7 repelling beads joined by 9 springs

Classical beads a to g move in three dimensions. Each of the springs ab, af, bc, bd, be, bf, bg, cd, de has the energy r²/2, and each of the 21 pairs of beads adds 1/r, r being their distance. Springs can cross. Enclose the lowest energy E₀.

Bounds are rounded outwards (lower ones down, upper ones up), the best c down, and energies in other dimensions up. Unless stated otherwise, gaps come from the printed bounds, and shares of the gap are rounded so that they add up.

For any w > 0, 1/r ≥ m(w) − wr²/2 with m = (3/2)w^(1/3), and equality at w = 1/r³. Giving each pair a weight w leaves Σ m(w) plus a quadratic form in the positions, with the matrix Ω = L − L(w), where L is the springs' graph Laplacian and L(w) that of the weights. So Ω ⪰ 0 proves E₀ ≥ Σ m(w).

Equal weights. The degrees are 2, 6, 2, 3, 2, 2, 1, and det(λ − L) = λ(λ − 1)²(λ − 2)(λ − 3)(λ − 4)(λ − 7). Its lowest nonzero root, 1, must cover the eigenvalue 7w of L(w), so w = 0.1428 (rounded down) and E₀ ≥ 16.46.

Paths. There are 9, 12 pairs at graph distances D = 1, 2. Try w = c/D³. By Cauchy–Schwarz a pair's r² is at most D times the sum of r² along a shortest path, so it loads each spring there by c/D², shared equally among such paths. The loads, divided by c, are
bg: 1 + 5/4 = 2.25
ab bf: 1 + 4/4 = 2
bc be: 1 + (7/2)/4 = 1.875
bd: 1 + 3/4 = 1.75
cd de: 1 + (1/2)/4 = 1.125
af: 1
Loads up to 1 keep Ω ⪰ 0, so c ≈ 0.4444. The unrounded c gives m ≈ 1.1447, 0.5724 and E₀ ≥ 17.17. Testing Ω directly allows c = 0.5714, for 18.67.

Free weights. E is convex in the Gram matrix of the beads, so its minimum in 6 dimensions is easy to find, and its unrounded distances give the best w, here rounded down.
pairs | D | r | w | m | r in 3D
ab bf | 1 | 1.306 | 0.448 | 1.1478 | 1.31
af | 1 | 0.970 | 1.09 | 1.5437 | 0.96
bc be | 1 | 1.296 | 0.459 | 1.1571 | 1.30
bd | 1 | 1.196 | 0.584 | 1.2538 | 1.20
bg | 1 | 1.401 | 0.363 | 1.0700 | 1.40
cd de | 1 | 1.007 | 0.979 | 1.4894 | 1.00
ac ae cf ef | 2 | 2.255 | 0.0871 | 0.6649 | 2.07–2.47
ad df | 2 | 2.330 | 0.079 | 0.6436 | 2.34
ag fg | 2 | 2.093 | 0.109 | 0.7165 | 2.09
ce | 2 | 1.909 | 0.143 | 0.7844 | 1.90
cg eg | 2 | 2.161 | 0.0991 | 0.6941 | 2.16
dg | 2 | 2.202 | 0.0936 | 0.6811 | 2.21
Ω has the diagonal 0.1, 3.239, 0.146, 0.206, 0.146, 0.1, 0.127, and exact elimination finds only the positive pivots 0.1, 0.186, 0.05, 0.005, 0.001, 0.0008. So E₀ ≥ 19.689. Weights of 14 digits (<0.01 s) give 19.698, and with the best of 150 descents in 3D,
19.698 ≤ E₀ ≤ 19.721.

Relative to the upper bound, the gap is 17% with equal weights, 13% with paths, 5.3% with the best c and 0.12% with free weights. The relaxed optimum spans 4 dimensions (numerically), with Σx² = 5.33, 2.51, 1.82, 0.471 along its principal axes. The trial has Σx² = 5.44, 2.50, 2.26. Of the gap, from unrounded values, 0.3% is the quadratic form Ω, and the tangents lose 99.7%, led by the rows of ac (97.0%) and af (1.4%). The best energies found in 1D (23.439) and in 2D (19.917) obey the same bound.